The 1sσ level of AlH¹³⁺ at R = 0.4 bohr

An electron in ℝ³ has H = −½Δ − 13/r_A − 1/r_B in atomic units, with A and B fixed 0.4 apart. In ξ = (r_A+r_B)/0.4 and η = (r_B−r_A)/0.4, 1sσ has axial angular momentum m = 0, no node in ξ and no node in η. We enclose the 1sσ eigenvalue E.

Bounds are rounded outwards (lower ones down, upper ones up). Gaps and percentages come from the printed numbers, unless stated otherwise.

At R = 0 the level is the 1s state of charge 14, at −98. At large R, 1sσ becomes A's n = 1 parabolic state with n₁ = 0, n₂ = 0, at −169/2. The multipole series −169/2 − 1/R estimates −87.0000, without proof.

With E = −(25/2)p², 2r_Ar_B(H−E) splits into
X = −∂(ξ²−1)∂ + p²(ξ²−1) − 5.6ξ on ξ > 1 and Y = −∂(1−η²)∂ + p²(1−η²) − 4.8η on |η| < 1.
Let α be X's lowest eigenvalue, and β Y's lowest. Both grow with p, and they cancel at the p of 1sσ. So any p and λ with α ≥ λ ≥ −β prove E ≥ −(25/2)p², and the reverse inequalities prove the reverse.

For a lower bound take p = 2.65 and λ = −0.38, and put ν = 5.6/2p = 56/53 and x = 5.3(ξ−1). Expand in Laguerre functions, f = e^(−x/2) Σ cₖLₖ(x). X is the diagonal 10.6(k+1/2) − ν(ν−1) − 5.6, plus D†D with D = x d/dx + x/2 − 3/53. D†D is a sum of squares that link neighbouring k. Dropping the squares that reach k ≥ 2 can only lower X + 0.38. It leaves a diagonal tail ≥ 21.2 and this form, exact in the proof and rounded here:
0.02019c₀² + 10.62c₁² + (0.05660c₀ + c₁)².
Gaussian elimination, here and below on the exact form, gives the pivots 0.0234 (c₀), 11.5 (c₁). Each negative one counts an eigenvalue under λ, and with no negative pivot, α ≥ −0.38.

On series Σ (2l+1)uₗPₗ(η) of Legendre polynomials, Y − 0.38 has the form Σ [(2l+1)(l²+l−5.18)uₗ² + 4.8(l+1)(uₗ−uₗ₊₁)² + 7.0225(l+1)(l+2)(uₗ−uₗ₊₂)²/(2l+3)]. Dropping the squares that reach l ≥ 6 leaves a tail ≥ 36.82 and this symmetric 6×6 band matrix:
l | diagonal | to l+1 | to l+2 | pivot
0 | 4.302 | −4.8 | −4.682 | 4.30
1 | 13.29 | −9.6 | −8.427 | 7.93
2 | 44.82 | −14.4 | −12.04 | 12.0
3 | 105.4 | −19.2 | −15.61 | 20.8
4 | 188.6 | −24 | – | 59.0
5 | 312.6 | – | – | 238
With no negative pivot, β ≥ 0.38 and E ≥ −(25/2)(2.65)² ≥ −87.8.

For an upper bound keep every square, but set the coefficients with k ≥ 2 or l ≥ 6 to zero, which can only raise α and β. At p = 2.63, λ = −0.4 and ν = 280/263, X + 0.4 gives
−0.008817c₀² + 10.51c₁² + (0.06464c₀ + c₁)² + (−0.9354c₁)²,
which is about −0.0046 at (c₀, c₁) = (1, 0), so α < −0.4. Y − 0.4 gives Σ [(2l+1)(l²+l−5.2)uₗ² + 4.8(l+1)(uₗ−uₗ₊₁)² + 6.9169(l+1)(l+2)(uₗ−uₗ₊₂)²/(2l+3)], which is about −4.8 at (u₀, u₁, u₂, u₃, u₄, u₅) = (28, 17, 8, 3, 1, 0). So β < 0.4 and E < −86.4.

Keeping N Laguerre and L Legendre terms, and tuning p, gives these bounds on E. The spreads are the distances between the two bounds on α, and on β, at the true p.
N | L | α spread | β spread | lower | upper | gap/(−E) | time
0 | 0 | – | – | −323 | none | – | 6 ms
2 | 2 | 2×10⁻⁵ | 5 | −236 | −68 | 193% | 7 ms
2 | 4 | 2×10⁻⁵ | 0.6 | −97.7 | −86.2 | 13% | 6 ms
2 | 6 | 2×10⁻⁵ | 0.006 | −87.094 | −86.998 | 0.11% | 6 ms
2 | 8 | 2×10⁻⁵ | 1×10⁻⁵ | −87.00363 | −87.00302 | 0.00070% | 5 ms
3 | 10 | 5×10⁻⁷ | 1×10⁻⁸ | −87.0030898 | −87.0030821 | 8.9×10⁻⁶% | 6 ms
The first row, with no squares, solves 2p + 2.8/p − 7.84/p² = 10.4. With long cuts but one whole group of squares omitted, the bound is −180 without p²(1−η²) (107% too low), −108 without 4.8(1−η) (24% too low) and −87.059 without D†D (0.064% too low). The estimate −87.0000 was 0.0036% too high.

Uncertified, the eigenfunctions of X and Y for 1sσ have ⟨ξ⟩ = 1.191, ⟨ξ²⟩ = 1.456, ⟨η⟩ = 0.806 and ⟨η²⟩ = 0.688. So ⟨1/r_A⟩ = 5(1.191 + 0.806)/(1.456 − 0.688) = 13.0, ⟨1/r_B⟩ = 5(1.191 − 0.806)/(1.456 − 0.688) = 2.51. Their unrounded values give ⟨−½Δ⟩ = 84.5 and, by the virial theorem, dE/dR = 6.3.

Changing the number of ξ nodes from 0, cuts that reach a gap of 0.01% before rounding give:
level | ξ, η nodes | p | N | L | E
1sσ | 0, 0 | 2.6 | 2 | 7 | [−87.009, −87.002]
2sσ | 1, 0 | 1.3 | 3 | 6 | [−22.646, −22.643]
3sσ | 2, 0 | 0.91 | 4 | 6 | [−10.293, −10.292]
4sσ | 3, 0 | 0.68 | 7 | 5 | [−5.8651, −5.8648]
5sσ | 4, 0 | 0.55 | 13 | 5 | [−3.7846, −3.7844]
Written as −196/(2(n−δ)²), their midpoints have the quantum defects δ ≈ −0.061, −0.080, −0.086, −0.088 and −0.089.